A one-dimensional atom A₂BC with contact forces

The real line holds two bosons A of mass 2 and charge −1, one particle B of mass 9 and charge 1 and a fixed centre C of charge 1. H = Σpᵢ²/2mᵢ + Σgᵢⱼδ(xᵢ − xⱼ) over six pairs (ħ = 1), with the charges' products g(AA) = 1, g(AB) = −1, g(AC) = −1 and g(BC) = 1. Is A₂BC stable, and where is the bottom E of its spectrum?

Decimal bounds, including those on the margin of stability, are rounded outwards (lower ones down, upper ones up). Percentages come from the printed bounds.

A pair of reduced mass μ has the cusp exp(−κ|x|), with κ = −μg: κ(AA) = −1 × 1 = −1, κ(AB) = 1 × 18/11 = 18/11, κ(AC) = 1 × 2 = 2 and κ(BC) = −1 × 9 = −9. So AB is bound at −½ × 18/11 × 1 = −9/11 and AC is bound at −½ × 2 × 1 = −1.

Share each particle's kinetic energy equally among its attractive pairs (two for A, two for B), which then have reduced masses μ(AB) = 36/11 and μ(AC) = 4. Dropping the AA and BC repulsion leaves E ≥ −Σμg²/2 = −80/11 ≥ −7.2728.

Barta: E is at least the least Hψ/ψ of any positive ψ. The product ψ of the six cusps cancels every δ, and decays in each gap at the rate a = Σκ of the pairs spanning it. With vᵢ = −∂ᵢ ln ψ/mᵢ, the six orderings up to reflection have
ordering | a | v | Hψ/ψ = −Σ½mv²
AABC | 29/11, 80/11, −5 | −29/22, −51/22, 15/11, 0 | −841/484 − 2601/484 − 2025/242 = −1873/121
AACB | 29/11, 80/11, −63/11 | −29/22, −51/22, 0, −7/11 | −841/484 − 2601/484 − 441/242 = −1081/121
ABAC | 29/11, −70/11, −5 | −29/22, 1, −15/22, 0 | −841/484 − 9/2 − 225/484 = −811/121
ABCA | 29/11, −70/11, 29/11 | −29/22, 1, 0, 29/22 | −841/484 − 9/2 − 841/484 = −965/121
ACAB | 29/11, −70/11, −63/11 | −29/22, 0, −7/22, −7/11 | −841/484 − 49/484 − 441/242 = −443/121
BAAC | −63/11, −70/11, −5 | 7/11, 7/22, −15/22, 0 | −441/242 − 49/484 − 225/484 = −289/121
The least value, in AABC, proves E ≥ −1873/121 ≥ −15.4794. The rate between AB and AC is −70/11, so ψ is not normalizable and is no trial state.

The v need not be a gradient. Squaring ∂ᵢ + mᵢvᵢ proves E ≥ −max Σ½mv² whenever the separation speeds of two neighbours, before and after their exchange, add up to at least −2g: −2 for AA, 2 for AB, 2 for AC and −2 for BC. The centre C keeps v = 0. The optimum rounds to this, with v reversed and negated in mirror images.
ordering | v | Σ½mv²
AABC | −0.57, −1.57, 0.48, 0 | 3.8266
AACB | −0.79, −1.79, 0, 0 | 3.8282
ABAC | −1.44, −0.55, −0.6, 0 | 3.79485
ABCA | −1.23, 0.28, 0, 1.4 | 3.8257
ACAB | −1.26, 0, 0.21, 0.7 | 3.8367
BAAC | −0.85, 0.26, −0.74, 0 | 3.86645
In ABCA, for instance, AB has 1.51 + 0.49 = 2 with BACA, BC has −0.28 − 0.28 = −0.56 with ACBA and CA has 1.4 + 0.6 = 2 with ABAC. Hence E ≥ −3.86645.

For an upper bound, let the rate in a gap depend freely on the two groups that it separates: a = 2.3 for A–ABC, 2.2 for B–A₂C, 2.9 for C–A₂B, 6.1 for A₂–BC and 1.5 for AB–AC.
ordering | probability | v | Σ½mv² | contacts Σga
AABC | 0.0473 | −1.15, −1.9, 16/45, 0 | 5.501 | 2.3 − 6.1 + 2.9 = −0.9
AACB | 0.0624 | −1.15, −1.9, 0, 11/45 | 5.201 | 2.3 − 6.1 + 2.2 = −1.6
ABAC | 0.1925 | −1.15, 4/45, −0.7, 0 | 1.848 | −2.3 − 1.5 − 2.9 = −6.7
ABCA | 0.2427 | −1.15, 4/45, 0, 1.15 | 2.681 | −2.3 + 1.5 − 2.3 = −3.1
ACAB | 0.2538 | −1.15, 0, −0.35, 11/45 | 1.714 | −2.3 − 1.5 − 2.2 = −6
BAAC | 0.2013 | −11/45, 0.35, −0.7, 0 | 0.8814 | −2.2 + 1.5 − 2.9 = −3.6
The unrounded entries give E ≤ −2.2281, and sums of 3, 8 and 24 such functions, with identical particles told apart and then symmetrized, give −2.4815, −2.5702 and −2.6150 (1.6 s).

Against E ≤ −2.6150, relative gaps are 178% for shared kinetic energy, 492% for Barta and 46% for the unrounded v, whose bound is −3.8261 (20 ms). Dropping the AA repulsion lowers that to −4.962. Dropping the BC repulsion lowers that to −4.077. Uncertified, the optimum's multipliers (and the trial state) give probability 0.345 (0.251) to ABCA, 0.136 (0.247) to ACAB and 0.106 (0.191) to ABAC, the trial state's three likeliest orderings, while ⟨δ⟩ is 0.79 (0.72) for AA, 2.00 (1.47) for AB, 2.22 (1.73) for AC and under 0.01 (0.40) for BC.

The same bound on the fragments gives thresholds of at least −2.4449 for A + ABC, −20/11 for AB + AC, at least −1.3889 for B + A₂C, at least −1.2174 for C + A₂B and 0 for A₂ + BC. So A₂BC is stable, by at least 0.1701, or about 6.5% of |E|.